Do the charges −1, −1.1 and 1.1 bind at masses 1, 1/2 and 0.1?

In the 3D continuum (ħ = 1), three particles with masses 1, 1/2 and 0.1 and charges −1, −1.1 and 1.1 have
H = p₁²/2 + p₂² + 5p₃² + 1.1/r₁₂ − 1.1/r₁₃ − 1.21/r₂₃.
E is the bottom of the spectrum at zero total momentum.

Final and intermediate bounds are rounded outwards (lower ones down, upper ones up), with their coefficients rounded in the safe direction. Percentages come from the printed numbers.

1. The threshold. The atom 13 has reduced mass 1/11 and energy −0.055 and the atom 23 has reduced mass 1/12 and energy −14641/240000, so binding means E < −14641/240000 ≈ −0.06100.

2. One exponential. Any state's mean energy bounds E from above. Put r₁₂ = x + y, r₁₃ = x + z, r₂₃ = y + z, with volume r₁₂r₁₃r₂₃ dx dy dz. For the weight exp(−αx − βy − γz), let Π = αβγ. In units of 1/Π³, the overlap (the integral of 1) is 2(α + β + γ)(αβ + αγ + βγ) − 4Π, and the integral of 1/r₁₂ is 2α²β² + (α + β + γ)Π. By parts, ψ = e^(−F) has ⟨p²⟩ = ⟨∇²F⟩/2. Between two exponentials with exponents a, b and a′, b′ at a particle, its p² gives (a + b)(a′ + b′) − (ab′ + a′b)(1 − cos θ), with θ the angle there, and the integral of 1 − cos θ₁ is 4α²(β + γ). Take ψ = exp(−r₁₂/2 − 13r₂₃/2).
ψ² has (α, β, γ) = (1, 14, 13), Π = 182 and overlap 2·28·209 − 4·182 = 10976. 1/r₁₂ gives 2·14² + 5096 = 5488, 1/r₁₃ gives 2·13² + 5096 = 5434 and 1/r₂₃ gives 2·182² + 5096 = 71344.
Then p₁² gives (1/2)·5488 = 2744, p₂² gives (1/2)·5488 + (13/2)·71344 = 466480 and p₃² gives (13/2)·71344 = 463736. The kinetic energy is (1/2)·2744 + 466480 + 5·463736 = 2786532 and the net attraction is −1.1·5488 + 1.1·5434 + 1.21·71344 = 86266.84.
Multiplying the exponents by λ gives ⟨H⟩ ≤ 253.88λ² − 7.8595λ. At λ ≈ 0.01548, E ≤ −7.8595²/(4·253.88) ≤ −0.06082. That is 0.30% above −14641/240000.

3. Two exponentials. Take ψ = φ + 0.9χ, with φ = exp(−8r₁₃ − 3r₂₃) and χ = exp(−r₁₂ − r₁₃ − 8r₂₃).
φ² has (α, β, γ) = (16, 6, 22), Π = 2112 and overlap 2·44·580 − 4·2112 = 42592. 1/r₁₂ gives 2·96² + 92928 = 111360, 1/r₁₃ gives 2·352² + 92928 = 340736 and 1/r₂₃ gives 2·132² + 92928 = 127776.
Then p₁² gives 8·340736 = 2725888, p₂² gives 3·127776 = 383328 and p₃² gives 8·340736 + 3·127776 = 3109216. The kinetic energy is (1/2)·2725888 + 383328 + 5·3109216 = 17292352 and the net attraction is −1.1·111360 + 1.1·340736 + 1.21·127776 = 406922.56.
φχ has (α, β, γ) = (10, 12, 20), Π = 2400 and overlap 2·42·560 − 4·2400 = 37440. 1/r₁₂ gives 2·120² + 100800 = 129600, 1/r₁₃ gives 2·200² + 100800 = 180800 and 1/r₂₃ gives 2·240² + 100800 = 216000. The three 1 − cos θ give 12800, 17280 and 35200.
Then p₁² gives 16·37440 − 8·12800 = 496640, p₂² gives 27·37440 − 3·17280 = 959040 and p₃² gives 99·37440 − 67·35200 = 1348160. The kinetic energy is (1/2)·496640 + 959040 + 5·1348160 = 7948160 and the net attraction is −1.1·129600 + 1.1·180800 + 1.21·216000 = 317680.
χ² has (α, β, γ) = (4, 18, 18), Π = 1296 and overlap 2·40·468 − 4·1296 = 32256. 1/r₁₂ gives 2·72² + 51840 = 62208, 1/r₁₃ gives 2·72² + 51840 = 62208 and 1/r₂₃ gives 2·324² + 51840 = 261792.
Then p₁² gives 62208 + 62208 = 124416, p₂² gives 62208 + 8·261792 = 2156544 and p₃² gives 62208 + 8·261792 = 2156544. The kinetic energy is (1/2)·124416 + 2156544 + 5·2156544 = 13001472 and the net attraction is −1.1·62208 + 1.1·62208 + 1.21·261792 = 316768.32.
Relative to φ², the other two have the weights 1.8·(22/25)³ = 1.2266496 and 0.81·(44/27)³ ≈ 3.5055144. The sums are about 201591.6 for the norm, 72618810 for the kinetic energy and 1907041 for the attraction.
Multiplying the exponents by λ gives ⟨H⟩ ≤ 360.23λ² − 9.4599λ. At λ ≈ 0.01313, E ≤ −9.4599²/(4·360.23) ≤ −0.06210.

Result: E ≤ −0.06210. The system is bound by at least 0.06210 − 14641/240000 ≥ 0.00109, or about 1.8% of the atom's binding energy, which step 2's state missed. A large basis gives −0.06548 (uncertified), so the proof finds about 24% of the binding.
Step 3's state has ⟨1/r₁₂⟩ ≤ 0.0319, ⟨1/r₁₃⟩ ≈ 0.0508 and ⟨1/r₂₃⟩ ≈ 0.0854. So it stays below −14641/240000 while the coefficient of 1/r₁₂ is under 1.1 + 0.00109/0.0319 ≥ 1.134.

Second case. Three particles with masses 1, 1/2 and 0.1 and charges −1, −1.05 and 1.2 have
H = p₁²/2 + p₂² + 5p₃² + 1.05/r₁₂ − 1.2/r₁₃ − 1.26/r₂₃.

1. The threshold. The atom 13 has reduced mass 1/11 and energy −18/275 and the atom 23 has reduced mass 1/12 and energy −0.06615, so binding means E < −0.06615. Far away, particle 1 feels −0.15/r, which guarantees some binding but not how much.

2. One exponential. Take ψ = exp(−r₁₂/2 − 7r₁₃/2 − 3r₂₃).
ψ² has (α, β, γ) = (8, 7, 13), Π = 728 and overlap 2·28·251 − 4·728 = 11144. 1/r₁₂ gives 2·56² + 20384 = 26656, 1/r₁₃ gives 2·104² + 20384 = 42016 and 1/r₂₃ gives 2·91² + 20384 = 36946.
Then p₁² gives (1/2)·26656 + (7/2)·42016 = 160384, p₂² gives (1/2)·26656 + 3·36946 = 124166 and p₃² gives (7/2)·42016 + 3·36946 = 257894. The kinetic energy is (1/2)·160384 + 124166 + 5·257894 = 1493828 and the net attraction is −1.05·26656 + 1.2·42016 + 1.26·36946 = 68982.36.
Multiplying the exponents by λ gives ⟨H⟩ ≤ 134.05λ² − 6.1900λ. At λ ≈ 0.02309, E ≤ −6.1900²/(4·134.05) ≤ −0.07145. That is 8.0% below −0.06615.

3. Two exponentials. Take ψ = φ + 0.9χ, with φ = exp(−r₁₂ − 7r₁₃ − 2r₂₃) and χ = exp(−r₁₂ − 2r₁₃ − 7r₂₃).
φ² has (α, β, γ) = (16, 6, 18), Π = 1728 and overlap 2·40·492 − 4·1728 = 32448. 1/r₁₂ gives 2·96² + 69120 = 87552, 1/r₁₃ gives 2·288² + 69120 = 235008 and 1/r₂₃ gives 2·108² + 69120 = 92448.
Then p₁² gives 87552 + 7·235008 = 1732608, p₂² gives 87552 + 2·92448 = 272448 and p₃² gives 7·235008 + 2·92448 = 1829952. The kinetic energy is (1/2)·1732608 + 272448 + 5·1829952 = 10288512 and the net attraction is −1.05·87552 + 1.2·235008 + 1.26·92448 = 306564.48.
φχ has (α, β, γ) = (11, 11, 18), Π = 2178 and overlap 2·40·517 − 4·2178 = 32648. 1/r₁₂ gives 2·121² + 87120 = 116402, 1/r₁₃ gives 2·198² + 87120 = 165528 and 1/r₂₃ gives 2·198² + 87120 = 165528. The three 1 − cos θ give 14036, 14036 and 28512.
Then p₁² gives 24·32648 − 9·14036 = 657228, p₂² gives 24·32648 − 9·14036 = 657228 and p₃² gives 81·32648 − 53·28512 = 1133352. The kinetic energy is (1/2)·657228 + 657228 + 5·1133352 = 6652602 and the net attraction is −1.05·116402 + 1.2·165528 + 1.26·165528 = 284976.78.
χ² has (α, β, γ) = (6, 16, 18), Π = 1728 and overlap 2·40·492 − 4·1728 = 32448. 1/r₁₂ gives 2·96² + 69120 = 87552, 1/r₁₃ gives 2·108² + 69120 = 92448 and 1/r₂₃ gives 2·288² + 69120 = 235008.
Then p₁² gives 87552 + 2·92448 = 272448, p₂² gives 87552 + 7·235008 = 1732608 and p₃² gives 2·92448 + 7·235008 = 1829952. The kinetic energy is (1/2)·272448 + 1732608 + 5·1829952 = 11018592 and the net attraction is −1.05·87552 + 1.2·92448 + 1.26·235008 = 315118.08.
Relative to φ², the other two have the weights 1.8·(96/121)³ ≈ 0.8989387 and 0.81·1³ = 0.81. The sums are about 88079.4 for the norm, 25193900 for the kinetic energy and 817987 for the attraction.
Multiplying the exponents by λ gives ⟨H⟩ ≤ 286.04λ² − 9.2869λ. At λ ≈ 0.01623, E ≤ −9.2869²/(4·286.04) ≤ −0.07537.

Result: E ≤ −0.07537. The system is bound by at least 0.07537 − 0.06615 = 0.00922, or about 13.9% of the atom's binding energy. A large basis gives −0.07987 (uncertified), so the proof finds about 67% of the binding.
Step 3's state has ⟨1/r₁₂⟩ ≤ 0.0485, ⟨1/r₁₃⟩ ≈ 0.0845 and ⟨1/r₂₃⟩ ≈ 0.0795. So it stays below −0.06615 while the coefficient of 1/r₁₂ is under 1.05 + 0.00922/0.0485 ≥ 1.24.